Rabi model: lowest level of a sector

A doublet (σz = ±1, σ₊ = σ₋† = |↑⟩⟨↓|) couples to an untruncated oscillator a. In units of a's quantum,
H = a†a + 1.5σz + 0.8(a + a†)(σ₊ + σ₋).
Enclose the lowest energy E among the states that H connects to |0,↑⟩ (no quanta).

Bounds are rounded outwards (lower ones down, upper ones up). Gaps, misses and percentage errors come from the printed numbers.

aσ₋ annihilates |0,↑⟩, and a†σ₋ and a†σ₊ alternately generate |0,↑⟩, |1,↓⟩, |2,↑⟩, |3,↓⟩, |4,↑⟩, …. In this chain d(n) = ⟨n|H|n⟩ and β(n) = ⟨n−1|H|n⟩², counting sites from 0.
|2j,↑⟩: d(2j) = 2j + 1.5, β(2j) = 0.64(2j).
|2j+1,↓⟩: d(2j+1) = (2j+1) − 1.5 = 2j − 0.5, β(2j+1) = 0.64(2j+1).
Thus d = 1.5, −0.5, 3.5, 1.5, 5.5, 3.5, 7.5, 5.5, … and β = 0, 0.64, 1.28, 1.92, 2.56, 3.2, 3.84, 4.48, ….

For any weight q > 0, a link can lower the energy by at most qψ(n)² + (β/q)ψ(n−1)², by a completed square. So H ≥ diag R, with R(n) = d(n) − q(n) − β(n+1)/q(n+1) and q(0) = 0. The weights q(2j) = 2j and q(2j+1) = 0.25(2j+1) give
R(2j) = 2j + 1.5 − 2j − 2.56 = −1.06,
R(2j+1) = 2j − 0.5 − 0.25(2j+1) − 0.64 = 1.5j − 1.39.
So R = −1.06, −1.39, −1.06, 0.11, −1.06, … and E ≥ R(1) = −1.39.

Now keep sites 0 to 6 exact. For the tail, q(2j) = 0.8(2j) and q(2j+1) = 0.5(2j+1) give
R(2j) = 2j + 1.5 − 0.8(2j) − 1.28 = 0.4j + 0.22,
R(2j+1) = 2j − 0.5 − 0.5(2j+1) − 0.8 = j − 1.8.
Beyond site 6, R(n) ≥ R(7) = 1.2 ≥ x = −1.093, so there the pivots of H − x, eliminated inwards by p(n) = d(n) − x − β(n+1)/p(n+1), are at least q(n). From q(7) = 3.5, rounding down:
p(6): 8.593 − 4.48/3.5 → 7.313
p(5): 4.593 − 3.84/7.313 → 4.067
p(4): 6.593 − 3.2/4.067 → 5.806
p(3): 2.593 − 2.56/5.806 → 2.152
p(2): 4.593 − 1.92/2.152 → 3.7
p(1): 0.593 − 1.28/3.7 → 0.247
p(0): 2.593 − 0.64/0.247 → 0.001
All are positive, so E ≥ −1.093. The state ψ = (15, −50, 15, −10, 3, −1) has Σψ² = 3060 and Σdψ² = 337.5 − 1250 + 787.5 + 150 + 49.5 + 3.5 = 78, and the links subtract 2(750√0.64 + 750√1.28 + 150√1.92 + 30√2.56 + 3√3.2) ≥ 3419.4, so ⟨H⟩ ≤ (78 − 3419.4)/3060 ≤ −1.091.

The coupling lowers the level by S = d(1) − E ≈ 0.593. Each row is a separate certificate, whose pivots keep more digits than the worked ones.
last site kept | lower (pivots) | upper (chain cut there) | gap/S | time
1 | −1.52 | −0.78 | 1.2 | 5 ms
2 | −1.127 | −1.034 | 0.16 | 3 ms
4 | −1.0941 | −1.0911 | 0.0051 | 4 ms
5 | −1.09289 | −1.09253 | 6.1e-4 | 4 ms
7 | −1.0927285 | −1.0927257 | 4.7e-6 | 4 ms
9 | −1.092727408 | −1.092727395 | 2.2e-8 | 4 ms

The bound −1.39 misses by 50% of S, of which 34% is ⟨R⟩ − R(1) and 66% the dropped squares. Uncertified, ⟨a†a⟩ ≈ 1.07 and ⟨σz⟩ ≈ −0.689.

Second-order perturbation theory about site 1 gives −0.5 − 0.64/2 − 1.28/4 ≈ −1.140, which is too low by 8.0% of S. Without the even links (rotating-wave approximation) the lowest level is in the pair |0,↑⟩, |1,↓⟩, at 0.5 − √(1² + 0.64) ≈ −0.7806, which is too high by 53% of S.

With the couplings scaled by λ, new round weights, and the miss and S taken from each row's upper bound:
λ | bound from the least R | E | its miss/S
0.25 | −0.5600 | [−0.5398, −0.5397] | 51%
0.5 | −0.7400 | [−0.6559, −0.6558] | 54%
1.5 | −2.340 | [−1.791, −1.790] | 43%
2 | −3.620 | [−2.794, −2.793] | 36%
3 | −7.01 | [−5.87, −5.86] | 21%